13 particles with the Riesz repulsion 1/r² in a periodic 3D cell

13 identical classical particles lie in a periodic cell of volume 13, which is a 1 : 1 : √2 box. They and their images interact by v(r) = 1/r², in a uniform neutralizing background. Enclose e₀, the least value of the energy per particle e.

Bounds are rounded outwards (lower ones down, upper ones up). Gaps come from the printed bounds.

The edges are 2.095, 2.095, 2.962, and the wave exp(2πik·x) with indices (n₁ n₂ n₃) has k² = q/8.776, where q = 2n₁² + 2n₂² + n₃². Take Ewald's split v = s + w with s = ∫ exp(−τr²) dτ over τ > π, and let a hat denote the Fourier transform. Then e = b + ½ Σ s(r) + ½ Σ m ŵ(k). The first sum is over a particle's partners and images, averaged over particles, and the second over k ≠ 0, with m = |Σ exp(2πik·x)|²/169. The constant is b = [−ŝ(0) − w(0)]/2 = −4.71239. Both sums are nonnegative, so e₀ ≥ −4.713.

A Bravais lattice fits if its reciprocal basis has integer indices with determinant ±13. The best found are:
basis | q | first three r (partners) | ½ Σ s | ½ Σ m ŵ | e, at most
(0 2 −1) (2 −1 0) (1 0 3) | 9, 10, 11 | 0.98 (2), 1.081 (2), 1.105 (2) | 0.1084 | 0.0949 | −4.5090
(1 −1 −2) (1 0 3) (1 2 0) | 8, 11, 10 | 0.967 (2), 0.993 (2), 1.173 (2) | 0.12647 | 0.11065 | −4.4752
(1 −1 −2) (0 2 −1) (2 1 1) | 8, 9, 11 | 0.94 (2), 1.069 (2), 1.081 (2) | 0.13037 | 0.11529 | −4.4667
(1 0 2) (2 −1 −1) (1 2 −1) | 6, 11, 11 | 0.897 (2), 0.926 (2), 1.227 (2) | 0.193 | 0.182 | −4.337
The best of 304 numerical descents is lower by 0.0011. A particle's nearest partners average 0.92 at 0.97–0.99, 0.31 at 1.02, 1.85 at 1.04–1.07, 2.77 at 1.08–1.10, 1.08 at 1.12 and 0.31 at 1.15, and its verified energy gives e₀ ≤ −4.5101.

Following Delsarte and Yudin, move a function g(x) = Σ g_k cos(2πk·x)/13 from the first sum to the second. Both stay nonnegative if g lies below s summed over images and g_k ≥ −ŵ(k), and the bound rises by [g₀ − g(0)]/2. Linear programs find g, and Taylor bounds on boxes prove the inequality. Gaps are relative to the 0.202 between b and the upper bound. Unused waves have g_k = 0, so their ½ Σ m ŵ is dropped, which is listed for the best trial on the same scale. The relaxed (dual) optimum can give an unused wave an impossible m ≤ −0.002, and the first with k² < 5.5 is named.
q up to | waves | lower bound | gap | dropped | violated | seconds
3 | 14 | −4.689 | 89% | 47% | m(0 0 2) = −0.63 | 0.2
6 | 36 | −4.629 | 59% | 46% | m(1 1 2) = −0.10 | 0.3
10 | 66 | −4.622 | 55% | 24% | m(0 0 4) = −0.0064 | 0.4
21 | 220 | −4.5416 | 16% | under 0.1% | m(3 0 2) = −0.29 | 0.4
32 | 370 | −4.5374 | 14% | under 0.1% | m(4 1 2) = −0.028 | 0.8
42 | 584 | −4.5374 | 14% | under 0.1% | m(3 3 3) = −0.097 | 0.7
So −4.5374 ≤ e₀ ≤ −4.5101.

Some waves of the best certificate, with m averaged over those related by symmetry (uncertified; 0 means zero within the solvers' tolerance):
indices | number | q | k | ŵ | ŵ + g_k | m, relaxed | m, trial
(0 0 1) | 2 | 1 | 0.338 | 3.70 | 3.75 | 0 | 0.0003
(1 0 0) | 4 | 2 | 0.477 | 1.52 | 1.52 | 0 | 1×10⁻⁵
(1 0 1) | 8 | 3 | 0.585 | 0.767 | 0.724 | 0 | 2×10⁻⁵
(0 0 2) | 2 | 4 | 0.675 | 0.422 | 0.359 | 0 | 0.0002
(1 1 0) | 4 | 4 | 0.675 | 0.422 | 0.349 | 0 | 0.0002
(1 1 1) | 8 | 5 | 0.755 | 0.243 | 0.178 | 0 | 0.0018
(1 0 2) | 8 | 6 | 0.827 | 0.145 | 0.0772 | 0 | 0.00097
(1 1 2) | 8 | 8 | 0.955 | 0.0550 | 0.0099 | 0 | 0.045
(2 0 0) | 4 | 8 | 0.955 | 0.0550 | 0.0043 | 0 | 0.059
(0 0 3) | 2 | 9 | 1.013 | 0.0346 | 0 | 0.15 | 0.00045
(2 0 1) | 8 | 9 | 1.013 | 0.0346 | 0 | 0.048 | 0.076
(2 1 0) | 8 | 10 | 1.067 | 0.0219 | 0 | 0.077 | 0.20
(1 0 3) | 8 | 11 | 1.120 | 0.0141 | 0 | 0.25 | 0.25
(2 1 1) | 16 | 11 | 1.120 | 0.0141 | 0 | 0.27 | 0.19
(2 0 2) | 8 | 12 | 1.169 | 0.00908 | 0 | 0.43 | 0.14
(1 1 3) | 8 | 13 | 1.217 | 0.00589 | 0 | 0.11 | 0.22
(2 1 2) | 16 | 14 | 1.263 | 0.00385 | 0 | 0.050 | 0.073
Over all waves, and from unrounded values, the trial's ½ Σ (ŵ + g_k) m is 26% of the gap, with 6% from (1 1 2), and its pairs' s − g is the rest.

The infinite fcc crystal has e = −4.5372. That lies within the enclosure, so no frustration is proved.